Ising three-leg ladder, with J₁, J₂, J₃, J₄, J₅, J₆ and h

Each cell of an infinite three-leg ladder has spins a, b and c, each ±1. A prime marks a spin of the previous cell. The energy is the sum over cells of w = J₁(ab + bc) + J₂(aa′ + cc′) + J₃bb′ + J₄ac + J₅(aba′b′ + bcb′c′) + J₆(ac′ + ca′) − h(a + b + c). Bound the least energy per cell, E₀, over all sequences, for (J₁, J₂, J₃, J₄, J₅, J₆, h) = (−4, −3, 2, −3, 2, 2, 1), (1, −1, 1, −2, 1, 2, 2) and (−1, 3, −2, 5, 2, 2, 16).

A sequence is a walk v → v′ on 8 states, the last cell, and w(x) is the cost of appending x. For any function u, u(v′) − u(v) telescopes, so E₀ ≥ min [w + u(v′) − u(v)] over all steps. Any cycle's mean cost is an upper bound, and the best u reaches the minimum mean cycle.

For (−4, −3, 2, −3, 2, 2, 1), no step is cheaper than appending +++ to +−+, so E₀ ≥ −8 − 6 − 2 − 3 − 4 + 4 − 3 = −22. Let fₖ(v) = min [w + fₖ₋₁(v′)], with f₀ = 0, be the least cost of k steps from v.

v | w(+++) | w(++−) | w(+−+) | w(+−−) | w(−++) | w(−+−) | w(−−+) | w(−−−) | f₁ | f₂ | f₃ | f₄
+++ | −10 | 4 | −4 | 2 | 4 | 6 | 2 | −4 | −10 | −26 | −36 | −52
++− | −12 | −2 | 2 | −12 | 10 | 8 | 16 | −10 | −12 | −28 | −38 | −54
+−+ | −22 | 0 | 8 | 6 | 0 | 10 | 6 | −8 | −22 | −32 | −48 | −58
+−− | −16 | −14 | 6 | 0 | 14 | 4 | 12 | −6 | −16 | −26 | −42 | −52
−++ | −12 | 10 | 2 | 16 | −2 | 8 | −12 | −10 | −12 | −28 | −38 | −54
−+− | −14 | 4 | 8 | 2 | 4 | 10 | 2 | −16 | −16 | −26 | −40 | −52
−−+ | −16 | 14 | 6 | 12 | −14 | 4 | 0 | −6 | −16 | −26 | −42 | −52
−−− | −10 | 0 | 4 | 6 | 0 | −2 | 6 | −4 | −10 | −20 | −36 | −46

Cutting the walk into free pieces of k steps gives E₀ ≥ min fₖ/k = −22, −16, −16, −29/2. Karp's algorithm finds the cycle (+++ +−+), which gives E₀ ≤ −13, leaving gaps of 32%, 11%, 11%, 5.4%. Gaps are relative to the full range of the energy per cell, from the minimum to the maximum mean cycle, 28. Take u = min [fₖ + 13k] over k = 0 to 4. Then no excess Δ = w + u(v′) − u(v) + 13 is negative:

v | u | Δ(+++) | Δ(++−) | Δ(+−+) | Δ(+−−) | Δ(−++) | Δ(−+−) | Δ(−−+) | Δ(−−−)
+++ | 0 | 3 | 15 | 0 | 12 | 15 | 16 | 12 | 9
++− | −2 | 3 | 11 | 8 | 0 | 23 | 20 | 28 | 5
+−+ | −9 | 0 | 20 | 21 | 25 | 20 | 29 | 25 | 14
+−− | −3 | 0 | 0 | 13 | 13 | 28 | 17 | 25 | 10
−++ | −2 | 3 | 23 | 8 | 28 | 11 | 20 | 0 | 5
−+− | −3 | 2 | 18 | 15 | 15 | 18 | 23 | 15 | 0
−−+ | −3 | 0 | 28 | 13 | 25 | 0 | 17 | 13 | 10
−−− | 0 | 3 | 11 | 8 | 16 | 11 | 8 | 16 | 9

Δ vanishes along +−+ → +++ → +−+, which repeats (+++ +−+), so E₀ = 2J₂ − J₃ + J₄ − 2J₅ + 2J₆ − 2h = −13. The only other such cycles, (++− +−−) and (−++ −−+), share no state with it or each other, so there is no residual entropy. Now vary h ≥ 0 alone. As E₀ is concave, certificates at the crossings and limits (not shown) prove the whole table.

a ground state | E₀ | range
(++− +−−) | −13 | 0 ≤ h ≤ 1
(+++ +−+) | −11 − 2h | 1 ≤ h ≤ 4
(+++) | −7 − 3h | h ≥ 4

For (1, −1, 1, −2, 1, 2, 2), no step is cheaper than appending ++− to +−−, so E₀ ≥ −2 − 1 + 2 − 2 − 4 − 2 = −9.

v | w(+++) | w(++−) | w(+−+) | w(+−−) | w(−++) | w(−+−) | w(−−+) | w(−−−) | f₁ | f₂ | f₃ | f₄
+++ | −1 | 1 | −7 | 3 | 1 | −5 | 3 | 5 | −7 | −14 | −21 | −28
++− | −5 | −3 | −7 | −5 | 5 | −1 | 11 | 5 | −7 | −14 | −21 | −28
+−+ | −7 | −1 | −1 | 5 | −1 | −3 | 5 | 3 | −7 | −14 | −21 | −28
+−− | −7 | −9 | −5 | 1 | 7 | −3 | 9 | 7 | −9 | −16 | −23 | −30
−++ | −5 | 5 | −7 | 11 | −3 | −1 | −5 | 5 | −7 | −14 | −21 | −28
−+− | −9 | 1 | −7 | 3 | 1 | 3 | 3 | 5 | −9 | −16 | −23 | −30
−−+ | −7 | 7 | −5 | 9 | −9 | −3 | 1 | 7 | −9 | −16 | −23 | −30
−−− | −7 | −1 | −9 | 5 | −1 | −3 | 5 | 11 | −9 | −16 | −23 | −30

So E₀ ≥ min fₖ/k = −9, −8, −23/3, −15/2. Karp's algorithm finds the cycle (+++ +−+), which gives E₀ ≤ −7, leaving gaps of 11%, 5.6%, 3.7%, 2.8%. Gaps are relative to the full range, 18. Take u = min [fₖ + 7k] over k = 0 to 4. Then no excess Δ = w + u(v′) − u(v) + 7 is negative:

v | u | Δ(+++) | Δ(++−) | Δ(+−+) | Δ(+−−) | Δ(−++) | Δ(−+−) | Δ(−−+) | Δ(−−−)
+++ | 0 | 6 | 8 | 0 | 8 | 8 | 0 | 8 | 10
++− | 0 | 2 | 4 | 0 | 0 | 12 | 4 | 16 | 10
+−+ | 0 | 0 | 6 | 6 | 10 | 6 | 2 | 10 | 8
+−− | −2 | 2 | 0 | 4 | 8 | 16 | 4 | 16 | 14
−++ | 0 | 2 | 12 | 0 | 16 | 4 | 4 | 0 | 10
−+− | −2 | 0 | 10 | 2 | 10 | 10 | 10 | 10 | 12
−−+ | −2 | 2 | 16 | 4 | 16 | 0 | 4 | 8 | 14
−−− | −2 | 2 | 8 | 0 | 12 | 8 | 4 | 12 | 18

Δ vanishes along +−+ → +++ → +−+, which repeats (+++ +−+), so E₀ = 2J₂ − J₃ + J₄ − 2J₅ + 2J₆ − 2h = −7. Other cycles, such as (+++ −+−), (++− +−−) and (−++ −−+), have no excess either. In all, 8 steps on 7 states lie on such cycles. The largest eigenvalue of their adjacency matrix is the root 1.4142 of x² − 2, whose logarithm, 0.347, is the residual entropy per cell. Now vary h ≥ 0 alone.

a ground state | E₀ | range
(++− +−−) | −7 | 0 ≤ h ≤ 2
(+++ +−+) | −3 − 2h | 2 ≤ h ≤ 8
(+++) | 5 − 3h | h ≥ 8

For (−1, 3, −2, 5, 2, 2, 16), no step is cheaper than appending +++ to −+−, so E₀ ≥ −2 − 6 − 2 + 5 − 4 − 4 − 48 = −61.

v | w(+++) | w(++−) | w(+−+) | w(+−−) | w(−++) | w(−+−) | w(−−+) | w(−−−) | f₁ | f₂ | f₃ | f₄
+++ | −33 | −23 | −1 | 13 | −23 | 7 | 13 | 47 | −33 | −70 | −103 | −140
++− | −47 | −17 | −7 | 11 | −29 | 21 | 15 | 53 | −47 | −80 | −117 | −150
+−+ | −37 | −19 | 3 | 9 | −19 | 19 | 9 | 35 | −37 | −70 | −107 | −140
+−− | −43 | −21 | −11 | 15 | −17 | 25 | 3 | 49 | −43 | −76 | −113 | −146
−++ | −47 | −29 | −7 | 15 | −17 | 21 | 11 | 53 | −47 | −80 | −117 | −150
−+− | −61 | −23 | −13 | 13 | −23 | 35 | 13 | 59 | −61 | −94 | −131 | −164
−−+ | −43 | −17 | −11 | 3 | −21 | 25 | 15 | 49 | −43 | −76 | −113 | −146
−−− | −49 | −19 | −25 | 9 | −19 | 31 | 9 | 63 | −49 | −82 | −119 | −152

So E₀ ≥ min fₖ/k = −61, −47, −131/3, −41. Karp's algorithm finds the cycle (+++ ++−), which gives E₀ ≤ −35, leaving gaps of 27%, 12%, 8.8%, 6.1%. Gaps are relative to the full range, 98. Take u = min [fₖ + 35k] over k = 0 to 4. Then no excess Δ = w + u(v′) − u(v) + 35 is negative:

v | u | Δ(+++) | Δ(++−) | Δ(+−+) | Δ(+−−) | Δ(−++) | Δ(−+−) | Δ(−−+) | Δ(−−−)
+++ | 0 | 2 | 0 | 32 | 40 | 0 | 16 | 40 | 68
++− | −12 | 0 | 18 | 38 | 50 | 6 | 42 | 54 | 86
+−+ | −2 | 0 | 6 | 38 | 38 | 6 | 30 | 38 | 58
+−− | −8 | 0 | 10 | 30 | 50 | 14 | 42 | 38 | 78
−++ | −12 | 0 | 6 | 38 | 54 | 18 | 42 | 50 | 86
−+− | −26 | 0 | 26 | 46 | 66 | 26 | 70 | 66 | 106
−−+ | −8 | 0 | 14 | 30 | 38 | 10 | 42 | 50 | 78
−−− | −14 | 0 | 18 | 22 | 50 | 18 | 54 | 50 | 98

Δ vanishes along ++− → +++ → ++−, which repeats (+++ ++−), so E₀ = J₁ + J₃ − 2h = −35. Other cycles, such as (+++ −++), have no excess either. In all, 4 steps on 3 states lie on such cycles. The largest eigenvalue of their adjacency matrix is the root 1.4142 of x² − 2, whose logarithm, 0.347, is the residual entropy per cell. Now vary h ≥ 0 alone.

a ground state | E₀ | range
(++− −++) | −13 − h | 0 ≤ h ≤ 10
(+++ ++−) | −3 − 2h | 10 ≤ h ≤ 18
(+++) | 15 − 3h | h ≥ 18